Lattice gas on a chain with the infinite-range repulsion 36/r², altered at short range

Each site of an infinite chain holds at most one classical particle, and every pair at distance r costs V(r) = 36/r², except that V(3) = 1. Bound the least energy per site, E₀, over all configurations of density θ = 1/4, 3/7, 2/3 or 5/7.

Bounds, including those on the terms of a sum, are rounded outwards (lower ones down, upper ones up). Gaps come from the printed bounds.

Number the particles along the chain. The distance from one to its k-th successor is an integer with mean k/θ. If a potential U is convex, Jensen's inequality says that it costs least when that distance takes only the two nearest integers. Summing over k gives Hubbard's lower bound.

Here V = 36, 9, 1, 9/4, 36/25, 1, … is not convex, as its second difference is −103/50 at r = 4. The greatest convex U below V differs from it in U(4) = 49/54, U(5) = 22/27, U(6) = 13/18, U(7) = 17/27 and U(8) = 29/54.

Another bound treats distances below R exactly, by a linear program over the frequencies of R-site windows. The positive tail can be dropped, or kept as a convex potential by extending it linearly inwards. For R = 4 the extension is 117/25, 3.87 and 153/50 at r = 1, 2 and 3, which leaves 783/25, 5.13 and −103/50 for the windows. Hubbard's bound on the convex part is then added to theirs.

At θ = 1/4, k = 1 costs at least U(4) ≥ 0.907407 per particle. Each further step in k adds 4 to the distances, and all those terms add at least 1.425638. The sum, times θ, gives E₀ ≥ 0.58326. The most even pattern, 1000 repeated, has E ≤ 0.92528. Repeating 100100100000 does better, with E ≤ 0.63090. So Hubbard's bound leaves a gap of 7.6% of that energy. The table gives the lower bounds from windows, with their gaps.

R | tail dropped | tail kept
4 | 0 (100%) | 0.41027 (35%)
6 | 0.16666 (74%) | 0.54644 (13%)
8 | 0.30499 (52%) | 0.62110 (1.6%)
10 | 0.38619 (39%) | 0.62694 (0.63%)

So 0.62694 ≤ E₀ ≤ 0.63090.

At θ = 3/7, k = 1 to 3 cost at least (2U(2) + U(3))/3 ≥ 6.33333, (U(4) + 2U(5))/3 ≥ 0.84567 and U(7) ≥ 0.62962 per particle. Each further 3 in k adds 7 to the distances, and all those terms add at least 1.88185. The sum, times θ, gives E₀ ≥ 4.1530. The most even pattern, 1010100 repeated, has E ≤ 4.5686. No period of up to 18 sites does better. So Hubbard's bound leaves a gap of 9.1%.

R | tail dropped | tail kept
4 | 2.7142 (41%) | 4.5685 (0.0022%)
6 | 3.3571 (27%) | 4.5685 (0.0022%)
8 | 3.6878 (19%) | 4.5685 (0.0022%)
10 | 3.8556 (16%) | 4.5685 (0.0022%)

So 4.5685 ≤ E₀ ≤ 4.5686, which meet to within rounding.

At θ = 2/3, k = 1 to 2 cost at least (U(1) + U(2))/2 = 22.5 and U(3) = 1 per particle. Each further 2 in k adds 3 to the distances, and all those terms add at least 5.071. The sum, times θ, gives E₀ ≥ 19.047. The most even pattern, 110 repeated, has E ≤ 19.933. No period of up to 18 sites does better. So Hubbard's bound leaves a gap of 4.4%.

R | tail dropped | tail kept
4 | 15.666 (21%) | 19.932 (0.0050%)
6 | 16.896 (15%) | 19.932 (0.0050%)
8 | 17.808 (11%) | 19.932 (0.0050%)
10 | 18.292 (8.2%) | 19.932 (0.0050%)

So 19.932 ≤ E₀ ≤ 19.933, which meet to within rounding.

At θ = 5/7, k = 1 to 5 cost at least (3U(1) + 2U(2))/5 = 25.2, (U(2) + 4U(3))/5 = 2.6, (4U(4) + U(5))/5 ≥ 0.8888, (2U(5) + 3U(6))/5 ≥ 0.7592 and U(7) ≥ 0.6296 per particle. Each further 5 in k adds 7 to the distances, and all those terms add at least 3.3257. The sum, times θ, gives E₀ ≥ 23.859. The most even pattern, 1110110 repeated, has E ≤ 25.100. Domains that repeat 110 on 1/7 and 111110110110110110 on 6/7 of the chain do better, with E ≤ 24.955. So Hubbard's bound leaves a gap of 4.4%.

R | tail dropped | tail kept
4 | 19.857 (20%) | 24.805 (0.60%)
6 | 21.533 (14%) | 24.883 (0.29%)
8 | 22.499 (9.8%) | 24.939 (0.064%)
10 | 23.040 (7.7%) | 24.945 (0.040%)

So 24.945 ≤ E₀ ≤ 24.955.

The linear programs took 0.6 s.